Critical couplings of the tail (r − 1)²/r⁶ outside a hard core, from Birman–Schwinger traces

In the continuum in three dimensions, H = −∇² − g v(r) (ħ = 1, mass ½), with v(r) = (r − 1)²/r⁶ outside a hard core at r = 1, where the wavefunction vanishes. Bound states with ℓ = 0 appear at couplings g₁ < g₂ < …. Bound the first two from the sums Tₙ = Σⱼ gⱼ⁻ⁿ, then repeat for ℓ = 1 and for ℓ = 2.

Bounds are rounded outwards (lower ones down, upper ones up). Percentages come from the printed numbers.

At zero energy the decaying radial function is f/r, with f″ = −g v f and f(∞) = 1. It fits the core when the Jost function D(g) = f(1) vanishes. In f = Σ(−g)ⁿfₙ, with f₀ = 1, the step from v fₙ to fₙ₊₁ turns r^(−p) into r^(2−p)/((p − 2)(p − 1)). With D = Σ(−g)ⁿdₙ:

v f₀ = 1/r⁴ − 2/r⁵ + 1/r⁶
f₁ = 1/(6r²) − 1/(6r³) + 1/(20r⁴)
d₁ = 1/6 − 1/6 + 1/20 = 1/20 = 0.05
v f₁ = 1/(6r⁶) − 1/(2r⁷) + 11/(20r⁸) − 4/(15r⁹) + 1/(20r¹⁰)
f₂ = 1/(120r⁴) − 1/(60r⁵) + 11/(840r⁶) − 1/(210r⁷) + 1/(1440r⁸)
d₂ = 1/120 − 1/60 + 11/840 − 1/210 + 1/1440 = 1/1440 ≈ 0.0006944444
v f₂ = 1/(120r⁸) − 1/(30r⁹) + 23/(420r¹⁰) − 1/(21r¹¹) + 47/(2016r¹²) − 31/(5040r¹³) + 1/(1440r¹⁴)
f₃ = 1/(5040r⁶) − 1/(1680r⁷) + 23/(30240r⁸) − 1/(1890r⁹) + 47/(221760r¹⁰) − 31/(665280r¹¹) + 1/(224640r¹²)
d₃ = 1/5040 − 1/1680 + 23/30240 − 1/1890 + 47/221760 − 31/665280 + 1/224640 = 1/224640 ≈ 4.451567×10⁻⁶
v f₃ = 1/(5040r¹⁰) − 1/(1008r¹¹) + 13/(6048r¹²) − 1/(378r¹³) + 193/(95040r¹⁴) − 19/(19008r¹⁵) + 17/(54912r¹⁶) − 1/(18018r¹⁷) + 1/(224640r¹⁸)
f₄ = 1/(362880r⁸) − 1/(90720r⁹) + 13/(665280r¹⁰) − 1/(49896r¹¹) + 193/(14826240r¹²) − 19/(3459456r¹³) + 17/(11531520r¹⁴) − 1/(4324320r¹⁵) + 1/(61102080r¹⁶)
d₄ = 1/61102080 ≈ 1.636605×10⁻⁸
d₅ = 1/25662873600, d₆ = 1/15397724160000

Decimals are shown rounded, and later steps use unrounded values. D is the determinant Π(1 − g/gⱼ) of a positive kernel, so T₁ = d₁, T₂ = d₁T₁ − 2d₂, and so on by Newton's identities:

T₂ = 1/400 − 1/720 = 1/900 ≈ 0.001111111
T₃ = 1/18000 − 1/28800 + 1/74880 = 1/29250 ≈ 0.00003418803
T₄ = 1/585000 − 1/1296000 + 1/4492800 − 1/15275520 = 49/44752500 ≈ 1.094911×10⁻⁶
T₅ ≈ 3.532657×10⁻⁸, T₆ ≈ 1.141538×10⁻⁹

Positivity means Tₙ^(−1/n) < g₁ < Tₙ₋₁/Tₙ. By Bonferroni's inequalities, the first zero of D cut off at order n is a lower bound for odd n and an upper one for even n. A validated node count gives 30.933346 < g₁ < 30.933347, and brackets give each printed bound's relative error, from the middle of that interval.

n | Tₙ^(−1/n) | Tₙ₋₁/Tₙ | zero at order n
1 | 20.0 (35%) | none | 20.0 (35%)
2 | 30.00 (3.0%) | 45.0 (45%) | none
3 | 30.81 (0.40%) | 32.5 (5.1%) | 30.23 (2.3%)
4 | 30.914 (0.063%) | 31.23 (0.96%) | 30.993 (0.19%)
5 | 30.9299 (0.011%) | 30.994 (0.20%) | 30.9303 (0.0098%)
6 | 30.93273 (0.0020%) | 30.947 (0.044%) | 30.93347 (0.00040%)

Four traces also define a 2×2 Ritz problem, (T₁ − gT₂)(T₃ − gT₄) = (T₂ − gT₃)², or g² − 351g + 9945 = 0. Its roots G₁ ≈ 31.087 and G₂ ≈ 319.91 give g₁ ≤ 31.09, 1.9 times closer than T₃/T₄, and g₂ ≤ 320. Taking G₂⁻⁴ ≈ 9.55×10⁻¹¹ out of T₄ raises that trace's bound from 30.91400 to g₁ ≥ 30.91468, which removes 3.5% of its error. Taking G₁⁻² ≈ 0.0010348 out of T₂ gives g₂ ≥ 114, which is 18% below the node count's g₂ ≈ 139.53.

For ℓ = 1, the divisor is (p − 2)(p + 1):
v f₀ = 1/r⁴ − 2/r⁵ + 1/r⁶
f₁ = 1/(10r²) − 1/(9r³) + 1/(28r⁴)
d₁ = 1/10 − 1/9 + 1/28 = 31/1260 ≈ 0.02460317
v f₁ = 1/(10r⁶) − 14/(45r⁷) + 451/(1260r⁸) − 23/(126r⁹) + 1/(28r¹⁰)
f₂ = 1/(280r⁴) − 7/(900r⁵) + 451/(68040r⁶) − 23/(8820r⁷) + 1/(2464r⁸)
d₂ = 1/280 − 7/900 + 451/68040 − 23/8820 + 1/2464 = 23077/104781600 ≈ 0.0002202390
d₃ ≈ 1.029406×10⁻⁶, d₄ ≈ 2.960733×10⁻⁹
T₂ = 961/1587600 − 23077/52390800 = 2159/13097700 ≈ 0.0001648381
T₃ = 66929/16503102000 − 715387/132024816000 + 58304149/18879548688000 ≈ 1.725178×10⁻⁶
T₄ ≈ 4.244486×10⁻⁸ − 3.630379×10⁻⁸ + 2.532665×10⁻⁸ − 1.184293×10⁻⁸ ≈ 1.962479×10⁻⁸
Then g² − 767.2099g + 59044.49 = 0, so 84.49 ≤ g₁ ≤ 86.8 and, from T₂, 176 ≤ g₂ ≤ 681.

For ℓ = 2, the divisor is (p − 2)(p + 3):
v f₀ = 1/r⁴ − 2/r⁵ + 1/r⁶
f₁ = 1/(14r²) − 1/(12r³) + 1/(36r⁴)
d₁ = 1/14 − 1/12 + 1/36 = 1/63 ≈ 0.01587302
v f₁ = 1/(14r⁶) − 19/(84r⁷) + 67/(252r⁸) − 5/(36r⁹) + 1/(36r¹⁰)
f₂ = 1/(504r⁴) − 19/(4200r⁵) + 67/(16632r⁶) − 5/(3024r⁷) + 1/(3744r⁸)
d₂ = 1/504 − 19/4200 + 67/16632 − 5/3024 + 1/3744 = 2213/21621600 ≈ 0.0001023514
v f₂ = 1/(504r⁸) − 107/(12600r⁹) + 3131/(207900r¹⁰) − 1691/(118800r¹¹) + 6575/(864864r¹²) − 43/(19656r¹³) + 1/(3744r¹⁴)
f₃ = 1/(33264r⁶) − 107/(1058400r⁷) + 3131/(21621600r⁸) − 1691/(14968800r⁹) + 263/(5189184r¹⁰) − 43/(3459456r¹¹) + 1/(763776r¹²)
d₃ = 4273/11578366800 ≈ 3.690503×10⁻⁷
d₄ ≈ 8.575248×10⁻¹⁰
T₂ = 1/3969 − 2213/10810800 = 10727/227026800 ≈ 0.00004724993
T₃ = 10727/14302688400 − 2213/1362160800 + 4273/3859455600 = 4523/19451656224 ≈ 2.325252×10⁻⁷
T₄ ≈ 3.6908760×10⁻⁹ − 4.8360941×10⁻⁹ + 5.8579416×10⁻⁹ − 3.4300993×10⁻⁹ ≈ 1.282624×10⁻⁹
Then g² − 1433.965g + 223123.1 = 0, so 167.1 ≤ g₁ ≤ 177.6 and, from T₃, 264 ≤ g₂ ≤ 1257.

In these two cases node counts give g₁ ≈ 84.866 and 169.28, and g₂ ≈ 236.14 and 363.73, so g₂/g₁ goes from 4.51 to 2.78 and 2.15. Bargmann's 1/T₁ now falls short of g₁ by 52% and 63%, and T₂^(−1/2) by 8.2% and 14%. These intervals don't order the second ℓ = 0 level and the first ℓ = 2 level, which the node count puts at g ≈ 139.53 and 169.28.